Bose–Hubbard model on the body-centred cubic lattice at fixed chemical potential: moment bootstrap

Each site of the infinite body-centred cubic lattice holds any number of bosons, n = b†b. A site has 8 neighbours.
H = −Σ_⟨ij⟩ (b_i†b_j + h.c.) + 5 Σ n_i(n_i − 1) + 2 Σ n_i.
Bound e, the lowest energy per site over all particle numbers.

Bounds and proved ranges are rounded outwards (lower ends down, upper ends up). Gaps come from the rounded bounds.

For a first lower bound, dropping (b_i − b_j)†(b_i − b_j) ≥ 0 from every bond leaves 5n(n − 1) − 6n on each site. For n = 0, 1, 2, … this convex function starts 0, −6, −2, 12, so e ≥ −6.

Trial states give the upper bounds −2.594 from a mean-field product with ⟨n⟩ = 0.82 and |⟨b⟩| = 0.86; −2.605 from a product of clusters of 4 sites.

The bootstrap works with the moments of a large periodic lattice's ground state, which stays a ground state when averaged over the space group, complex conjugation and the global phase. Let 1 be a neighbour of site 0, and average over the choices. Then
e = 2⟨n⟩ + 5⟨b†²b²⟩ − 8⟨b₀†b₁⟩.
Minimizing this under constraints that the ground state obeys gives a lower bound. For any operators O, the matrix ⟨O†O′⟩ is positive (positivity), and ⟨[H, O]⟩ = 0 (stationarity). As no O can lower the energy, the matrix G(O, O′) = ½⟨O†[H, O′] + O′†[H, O]⟩ is positive too (stability). For example,
G(b, b) = −2⟨n⟩ − 10⟨b†²b²⟩ + 8⟨b₀†b₁⟩
G(b†, b†) = 2 + 22⟨n⟩ + 10⟨b†²b²⟩ − 8⟨b₀†b₁⟩
G(n, n) = 8⟨b₀†b₁⟩
G(b², b²) = −14⟨b†²b²⟩ − 20⟨b†³b³⟩ + 16⟨b₀†²b₀b₁⟩
G(b†b², b†b²) = −12⟨b†²b²⟩ − 32⟨b†³b³⟩ − 10⟨b†⁴b⁴⟩ + 16⟨b₀†²b₀b₁⟩ + 8⟨b₀†³b₀²b₁⟩
G(b†², b†²) = 28 + 176⟨n⟩ + 134⟨b†²b²⟩ + 20⟨b†³b³⟩ − 32⟨b₀†b₁⟩ − 16⟨b₀†²b₀b₁⟩
G(b, b†b²) = −12⟨b†²b²⟩ − 10⟨b†³b³⟩ + 8⟨b₀†²b₀b₁⟩

The first rung is positivity for the operators 1, b₀², b₀³, and b, b† and n on site 0 and its 8 neighbours. Later rungs add stationarity and stability, which grow with the moments in use, and these groups of operators with their adjoints (not counting any that the first rung has):
hops (16 operators): b_i†b_j, n_j on bonds at site 0
cubics (82 operators): b_i, n_i b_i, n_i b_j, b_i†b_j² on the hops' bonds
pairs (33 operators): b_i², b_i b_j there
quartics (49 operators): b_i†²b_i², b_i†²b_i b_j, n_i n_j there
integers: ⟨O†(n₀ − m)(n₀ − m − 1)O′⟩ is positive, for m = 0…3 and O of degree 2 or less
Each dual certificate is checked in interval arithmetic. Its residual is controlled by a priori bounds ⟨b†ᵏbᵏ⟩ ≤ 1.6, 1.3, 1.6, 2.1, … for k = 1, 2, …, which follow from G(bᵏ, bᵏ) ≥ 0.

Each row keeps the earlier constraints. Where there was a choice, the first column shows the gap that each candidate would leave, and the best was taken. Gaps to −2.605 are relative to the size of the best trial state's hopping energy, which is 5.93.
gap if added | added | moments | largest matrix | e ≥ | gap | seconds (other candidates excluded)
– | first rung | 11 | 10 | −6.051 | 58% | 0.03
– | stationarity and stability | 18 | 10 | −6.051 | 58% | 0.02
hops 11%, cubics 8.9%, pairs 58%, quartics 49%, integers 57% | cubics | 78 | 50 | −3.135 | 8.9% | 0.09
hops 5.6%, pairs 7.8%, quartics 6.6%, integers 6.5% | hops | 120 | 50 | −2.940 | 5.6% | 0.3
pairs 5.3%, quartics 4.3%, integers 5.1% | quartics | 611 | 75 | −2.862 | 4.3% | 5
pairs 4.3%, integers 4.3% | pairs | 611 | 75 | −2.859 | 4.3% | 5
– | integers | 611 | 75 | −2.856 | 4.2% | 4
The last rung has 36 stationarity equations. Its gap is 9.0% without stability, 6.0% without hops, 5.1%* without quartics, 4.6% without cubics, 4.3% without pairs, 4.3% without integers and 4.3% without stationarity. An asterisk means that the solver stalled short of the optimum, and the entry is the best that was certified with those constraints or some of them.

Some optimal moments of the first and last rungs follow. They are uncertified, and quantities at an optimum use their unrounded values. Extremizing a moment on the last rung, with the energy held below the best trial state's, proves a range for it. A dash marks a first-rung moment that isn't in e.
moment | first rung | last rung | proved range
⟨n⟩ | 1.10 | 0.85 | 0.70 to 0.93
⟨b†²b²⟩ | 0.11 | 0.33 | 0.20 to 0.40
⟨b₀†b₁⟩ | 1.10 | 0.77 | 0.63 to 0.83
⟨n₀n₁⟩ | – | 0.66 | 0.44 to 0.80
⟨b†³b³⟩ | – | 0.067 | 0.020 to 0.097
At the last optimum, G(b, b†b²)² ≤ G(b, b) G(b†b², b†b²) reads 1.06² ≤ 1.21 × 1.91. The density is strictly between 0 and 1, which excludes a Mott insulator of integer filling. Maximizing e under the same constraints, with no trial state, gives e ≤ 0.001. In all, −2.856 ≤ e ≤ −2.605. Fitted to the last rung's moments, the operator A ≈ b₀ + 0.58n₀b₀ − 0.15 Σ_j b_j + 0.0095n₀ Σ_j b_j − 0.043 Σ_j n_j b_j has ⟨A†A⟩ = 0.000052 before rounding, against 0.85 for its first term alone, so its square is a nearly tight constraint.

With stationarity, stability, cubics, hops and quartics added, at other chemical potentials:
coefficient of Σ n | e ≥ | trial state's e | ⟨n⟩
7 | −0.141 | −0.080 | 0.08 to 0.27
9/2 | −1.11 | −0.93 | 0.36 to 0.63
−1/2 | −5.33 | −5.01 | 0.97 to 1.21
−3 | −8.47 | −8.10 | 1.24 to 1.47